Ground-state conditions on ⟨X⟩ for the transverse-field Ising ferromagnet on the square-hexagon-dodecagon lattice with centred hexagons, J = (−1, −1, −1, −1), h = 5

Spins 1/2 with Pauli matrices X, Y, Z sit on the infinite square-hexagon-dodecagon lattice with centred hexagons. Its 2D cell has 14 sites (A1, A2, B1 to B12), and B8(0,1) is B8 shifted by (0,1) cells. Each cell's 30 bonds form four symmetry classes:
class 1, J₁ = −1: B1–B6, B2–B5, B3–B11, B4–B10, B7–B12, B8–B9 (making dimers)
class 2, J₂ = −1: B1–B8(0,1), B2–B3, B4–B7(−1,0), B5–B11, B6–B9(0,1), B10–B12(−1,0) (making dimers)
class 3, J₃ = −1: B1–B2, B3–B4, B5–B12, B6–B7, B8–B10, B9–B11 (making dimers)
class 4, J₄ = −1: A1–B1, A1–B2, A1–B5, A1–B6, A1–B7, A1–B12, A2–B3, A2–B4, A2–B8, A2–B9, A2–B10, A2–B11 (spokes, making six-arm stars)
H = Σ J ZᵢZⱼ − h Σ Xᵢ counts each bond once, with h = 5. Bound x(A), the mean of ⟨X⟩ over the A sites, from both sides, for every periodic state that has the least energy per site, e.

Bounds and ranges are rounded outwards (lower ends down, upper ends up). Widths and percentages come from the printed numbers.

Let z₁, z₂, z₃, z₄ be the means of ⟨ZZ⟩ over each class and x(A), x(B) those of ⟨X⟩ over each letter's sites. Then e = −(3/7)z₁ − (3/7)z₂ − (3/7)z₃ − (6/7)z₄ − (5/7)x(A) − (30/7)x(B). A ground state is stationary, ⟨[H, O]⟩ = 0 for any local O. It is also stable, ⟨P†[H, P]⟩ ≥ 0, as no local operator P can lower its energy (Bratteli–Kishimoto–Robinson). Both conditions are linear in the state, so they survive averaging over symmetries.

Call A1 site 0 and its neighbours B1, B2, B5, B6, B7, B12 sites 1 to 6. Then
  [H, Z₀]/2i = 5Y₀
  [H, Y₀]/2i = −5Z₀ + X₀Z₁ + X₀Z₂ + X₀Z₃ + X₀Z₄ + X₀Z₅ + X₀Z₆
For P = aZ₀ + ibY₀, stability reads a²(5x(A)) + 2ab(5) + b²(5x(A) + 6z₄) ≥ 0 for all real a and b. So x(A) > 0 and, since |⟨ZZ⟩| ≤ 1, the determinant gives 5x(A)² + 6x(A) ≥ 5. That alone proves x(A) ≥ 0.566.
Stationarity of Y₀Z₁, with equivalent strings merged, is
  x(A) + 5⟨Y₀Y₁⟩ − 5z₄ + ⟨X₀Z₁Z₂⟩ + 2⟨X₀Z₁Z₃⟩ + ⟨X₀Z₁Z₄⟩ + ⟨X₀Z₁Z₆⟩ = 0.

Any state bounds e from above. These repeat a unit along the given cell vectors, perhaps with commuting or disjoint gates on top, so that interval arithmetic can evaluate them on the infinite lattice.
optimized unit | repeated by | e ≤
14 unentangled spins | (1,0) (0,1) | −5 + 10⁻⁶
14 spins with 30 commuting gates exp(−iθSᶻSᶻ), one a bond, in local axes | (1,0) (0,1) | −5.1184
one 14-site cluster | (1,0) (0,1) | −5.1104
two 14-site clusters joined by four 4-site gates | (1,0) (1,−2) | −5.1248

The matrix ⟨P†Q⟩ over any list of operators is positive semidefinite in every state. A ground state averaged over symmetries keeps its energy, so entries can be equated under translations and 12 point operations, and many vanish or coincide by spin symmetries and time reversal. Optimizing over the remaining entries, or moments, is a semidefinite program, whose dual certificate is verified in interval arithmetic. Lists are centred on A1 and B1, with 1 included, and reach is the sum of an operator's sites' distances from the centre, in bonds. This positivity uses X, Y, Z to reach 2 (39+36); H's own bond strings to reach 3 (18+16); other Pauli strings on bonds to reach 2 (96+48); products of spins two steps apart to reach 2 (135+99). Stability uses X, Y, Z to reach 1 (21+15); bond strings to reach 1 (54+36). The equations come from those short products O of two listed operators whose commutator needs no new moment. Each row minimizes and maximizes x(A), and also e where no trial energy is assumed.
row | constraints | moments | equations | x(A) | width, of the possible 2 | e | seconds for x(A)
1 | positivity, and e at most the unentangled state's | 1478 | 0 | 0.693 to 1.000 | 15% | ≥ −5.1278 | 3
2 | positivity, and e at most the best trial state's | 1478 | 0 | 0.926 to 0.970 | 2.2% | ≥ −5.1278 | 4
3 | positivity and stationarity, with no trial state | 1478 | 61 | −1.000 to 1.000 | 100% | −5.1278 to 5.0981 | 3
4 | row 3, and stability for P on one site | 1478 | 61 | 0.876 to 0.958 | 4.1% | −5.1278 to −5.0056 | 5
5 | row 3, and stability for sums of one-site operators | 1478 | 61 | 0.932 to 0.955 | 1.2% | −5.1278 to −5.1067 | 5
6 | row 5, with bond strings in those sums | 1478 | 61 | 0.949 to 0.955 | 0.30% | −5.1278 to −5.1244 | 5
7 | row 6 without stationarity | 1478 | 0 | 0.948 to 0.955 | 0.35% | −5.1278 to −5.1244 | 4
8 | row 6, and e at most the best trial state's | 1478 | 61 | 0.949 to 0.955 | 0.30% | ≥ −5.1278 | 6
9 | row 8 with longer lists | 3533 | 444 | 0.951 to 0.954 | 0.15% | ≥ −5.1265 | 84

Row 9 takes H's own bond strings to reach 4 (21+20); three-spin products to reach 2 (405+162) for positivity and X, Y, Z to reach 3 (66+63) for stability. The trial energy alone (row 2) leaves a window of 0.044, stability and stationarity alone (row 6) leave 0.006, and together (row 8) they leave 0.006. With no wavefunction at all, the conditions prove e ≤ −5.1244, which beats the unentangled state but not the best one.

The rows' certificates aren't printed. Row 9 gives the best lower bound on e, and a trial state the best upper one. So −5.1265 ≤ e ≤ −5.1248. Quantum Monte Carlo on 896 sites at temperature 1/10 gives an uncertified −5.1301 ± 0.0013, which is 0.0036 below the lower bound, and so is ruled out for the infinite lattice's ground state.
The result is 0.951 ≤ x(A) ≤ 0.954, from row 9. The unentangled state has 1.000, which is ruled out, and the best trial state has 0.954. Row 8 also bounds other symmetry-averaged means:
mean | proved range
z₁ | 0.127 to 0.134
z₂ | 0.103 to 0.117
z₃ | 0.123 to 0.133
ZZ on A1–B3 (2 steps apart) | 0.015 to 0.048
ZZ on A1–A2 (3 steps apart) | −0.032 to 0.063
ZZ on A1–B4 (3 steps apart) | −0.028 to 0.059

At other fields, row 6 needs no trial state to give:
h | x(A) | e | width of e's range, relative to its lower end
2 | 0.375 to 0.669 | −2.6324 to −2.3220 | 12%
3 | 0.666 to 0.844 | −3.2879 to −3.2183 | 2.1%
4 | 0.898 to 0.921 | −4.1733 to −4.1613 | 0.29%
6 | 0.969 to 0.971 | −6.1022 to −6.1008 | 0.023%
7 | 0.978 to 0.980 | −7.0854 to −7.0847 | 0.0099%
9 | 0.988 to 0.989 | −9.0645 to −9.0642 | 0.0033%